Relaxation rate of a facilitated spin chain

In equilibrium the sites of an infinite chain independently hold 0 or 1, with probabilities 1/5 and 4/5. Site i is redrawn at rate 1 if at least one of the sets {i + 1, i + 2}, {i + 2, i + 3} and {i − 1, i + 1, i + 3} holds only 1's, and is frozen otherwise. Bound the generator's gap Δ.

All bounds are rounded outwards (lower ones down, upper ones up). The percentage width comes from the printed bounds.

Minus the generator is H = Σhᵢ, where hᵢ = g(1 − average over site i), and the rate g depends on the context, which is written with a dot for that site. A site with 111 on its right is always mobile, so that string can spread to free any site, and only constants are invariant.

On 2 free sites (in parentheses) between fixed ones, the nonzero blocks of H are
0(00,01)011 (and 4 more with this spectrum): [[4,−4], [−1,1]]/5, eigenvalues 0, 1
0(00,01,10,11)110 (and 3 more with this spectrum): [[8,−4,−4,0], [−1,5,0,−4], [−1,0,5,−4], [0,−1,−1,2]]/5, eigenvalues 0, 1 (×2), 2
0(01,10,11)101 (and 1 more with this spectrum): [[4,0,−4], [0,4,−4], [−1,−1,2]]/5, eigenvalues 0, 4/5, 6/5
1(00,01,10,11)011: [[4,−4,0,0], [−1,5,0,−4], [0,0,4,−4], [0,−1,−1,2]]/5, characteristic polynomial x(x − 1)(5x² − 10x + 4), eigenvalues 0, (5 − √5)/5, 1, (5 + √5)/5

On 3 free sites, the slowest blocks of H are
0(000,001,010,011,100,101,110,111)110 (and 1 more with this spectrum): [[8,−4,−4,0,0,0,0,0], [−1,9,0,−4,0,−4,0,0], [−1,0,5,−4,0,0,0,0], [0,−1,−1,6,0,0,0,−4], [0,0,0,0,8,−4,−4,0], [0,−1,0,0,−1,6,0,−4], [0,0,0,0,−1,0,5,−4], [0,0,0,−1,0,−1,−1,3]]/5, characteristic polynomial x(x − 1)²(x − 2)(5x² − 10x + 4)(5x² − 20x + 19), eigenvalues 0, (5 − √5)/5, 1 (×2), (5 + √5)/5, (10 − √5)/5, …
0(010,011,100,101,110,111)011 (and 1 more with this spectrum): [[4,−4,0,0,0,0], [−1,5,0,0,0,−4], [0,0,4,−4,0,0], [0,0,−1,5,0,−4], [0,0,0,0,4,−4], [0,−1,0,−1,−1,3]]/5, characteristic polynomial x(5x − 3)(x − 1)(5x − 8)(25x² − 45x + 16), eigenvalues 0, (9 − √17)/10, 3/5, 1, (9 + √17)/10, …

A short certificate, checked exactly, is M = 0.25{h₁,h₂} + 0.3{h₂,h₃} + 0.45{h₃,h₄} + 0.48{h₁,h₃} + 0.52{h₂,h₄} + {h₁,h₄} + ΣᵢΣ_P aᵢ(P) Pᵢ ≥ 0, where h = ΣP, with one projector P for each context:
context | a₁, a₂, a₃, a₄ | 1 − Σa
0·011 | 0.7, 0.15, −0.35, 0.42 | 0.08
0·110 | 0.5, 0.15, −0.05, 0.32 | 0.08
0·111 | 0.29, 0.2, 0.2, 0.23 | 0.08
1·011 | 0.65, 0.01, −0.15, 0.41 | 0.08
1·101 | 0.34, 0.02, 0.21, 0.35 | 0.08
1·110 | 0.13, 0.15, 0.22, 0.42 | 0.08
1·111 | 0.05, 0.1, 0.3, 0.47 | 0.08
The anticommutators have total weight 1 at each distance up to 3, as in H², and farther terms commute and have products ≥ 0. So the translates of M add up to at most H² − 0.08H, and Δ ≥ 0.08.

Upper bounds. A test function Σₓe^(ikx)uₓ gives Δ ≤ f/S, its Dirichlet form over its variance, per site. Below, [w] is 1 where the string w occurs and 0 elsewhere. For u = [10010] at k = 2π/3, f sums probability × rate × |change|² over one direction of each move that contributes: 100(1→0)011 256/78125 × 1/5 × 1; 1001(1→0)011 1024/390625 × 1/5 × 1; 1001(1→0)101 1024/390625 × 1/5 × 1; 1001(1→0)11 1024/78125 × 1/5 × 1. S is the Fourier sum of the covariances at all distances, and both come from unrounded values. The best few distinct bounds from each length of string, with k the best multiple of π/2 or π/3 for each u:
u | mean | covariance at distance 0, 1, … | k | S | f | Δ ≤
[0] | 1/5 | 4/25 | 0 | 4/25 | 2176/15625 | 544/625
[10] | 4/25 | 84/625, −16/625 | π | 116/625 | 2624/15625 | 656/725
[11] | 16/25 | 144/625, 64/625 | 0 | 272/625 | 1344/3125 | 84/85
[000] | 1/125 | 124/15625, 24/15625, 4/15625 | 0 | 36/3125 | 832/78125 | 208/225
[101] | 16/125 | 0.112, −256/15625, 64/15625 | π | 2384/15625 | 11328/78125 | 708/745
[0010] | 4/625 | 0.00636, −16/390625, −16/390625, 64/390625 | 2π/3 | 2644/390625 | 2112/390625 | 528/661
[10010] | 16/3125 | 0.00509, −0.0000262, −0.0000262, 0.000138, … | 2π/3 | 2128/390625 | 8448/1953125 | 528/665
[010010] | 16/15625 | 0.00102, −1.05×10⁻⁶, −1.05×10⁻⁶, 0.0000317, … | 0 | 0.0010885 | 0.00086508 | 0.795
Optimizing u on 2, 3, 7, 9 sites (2, 4, 64, 256 parameters, 0.3 s) gives Δ ≤ 0.832, 0.720, 0.382, 0.351 at k = 0.

Lower bounds. Let εₘ be the least nonzero level of m consecutive terms with the worst fixed boundary. Terms more than 3 apart commute, so their products are ≥ 0, and ‖h‖ ≤ 1. Squaring the block and adding its translates, as Knabe did, then gives Δ ≥ (mεₘ − 3²)/(m − 3), which no length below makes positive. More flexibly, a semidefinite program makes Σᵢⱼhᵢhⱼ/(m − |i − j|) − γΣhᵢ/m + Y⊗1 − 1⊗Y ≥ 0 on the block, where Y acts on the excited states of m − 1 terms, within each class of strings that they connect. Over all translates Y cancels and only distant products are missing, so H² ≥ γH and Δ ≥ γ.
m | largest matrix | εₘ ≥ | that boundary | unknowns in Y | γ | seconds
4 | 16 | 0.4140 | 0…011 | 197 | 0.211 | 0.1
5 | 32 | 0.3992 | 0…011 | 872 | 0.244 | 0.5
6 | 64 | 0.3835 | 0…011 | 3671 | 0.265 | 14
7 | 128 | 0.3673 | 0…011 | – | not run | 0.08
8 | 256 | 0.3541 | 0…011 | – | not run | 0.3

What mattered at m = 5. Each version of that inequality is limited by a worst block state (uncertified), whose products at distance 0, 1, … add up to about the best γ, in units of its energy. With Y = 0 it has 21, 15, 18, 26, 20% of its energy on successive terms (averaged over degenerate states), whereas Y forces equal shares.
version | % of its energy in the leading contexts | products by distance | γ
Y = 0 | 1·111: 32, 0·111: 26, 0·011: 24, 1·110: 9, the rest: 9 | 1.000, 0.194, −0.691, −0.623, 0.003 | none
no products beyond distance 3 | 1·111: 28, 0·111: 19, 1·011: 17, 0·011: 14, the rest: 22 | 1.000, 0.073, −0.473, −0.380 | 0.220
full | 1·111: 29, 0·111: 19, 1·011: 17, 0·011: 14, the rest: 21 | 1.000, 0.074, −0.457, −0.382, 0.010 | 0.244

So 0.265 ≤ Δ ≤ 0.351, a width of 25% of the upper bound.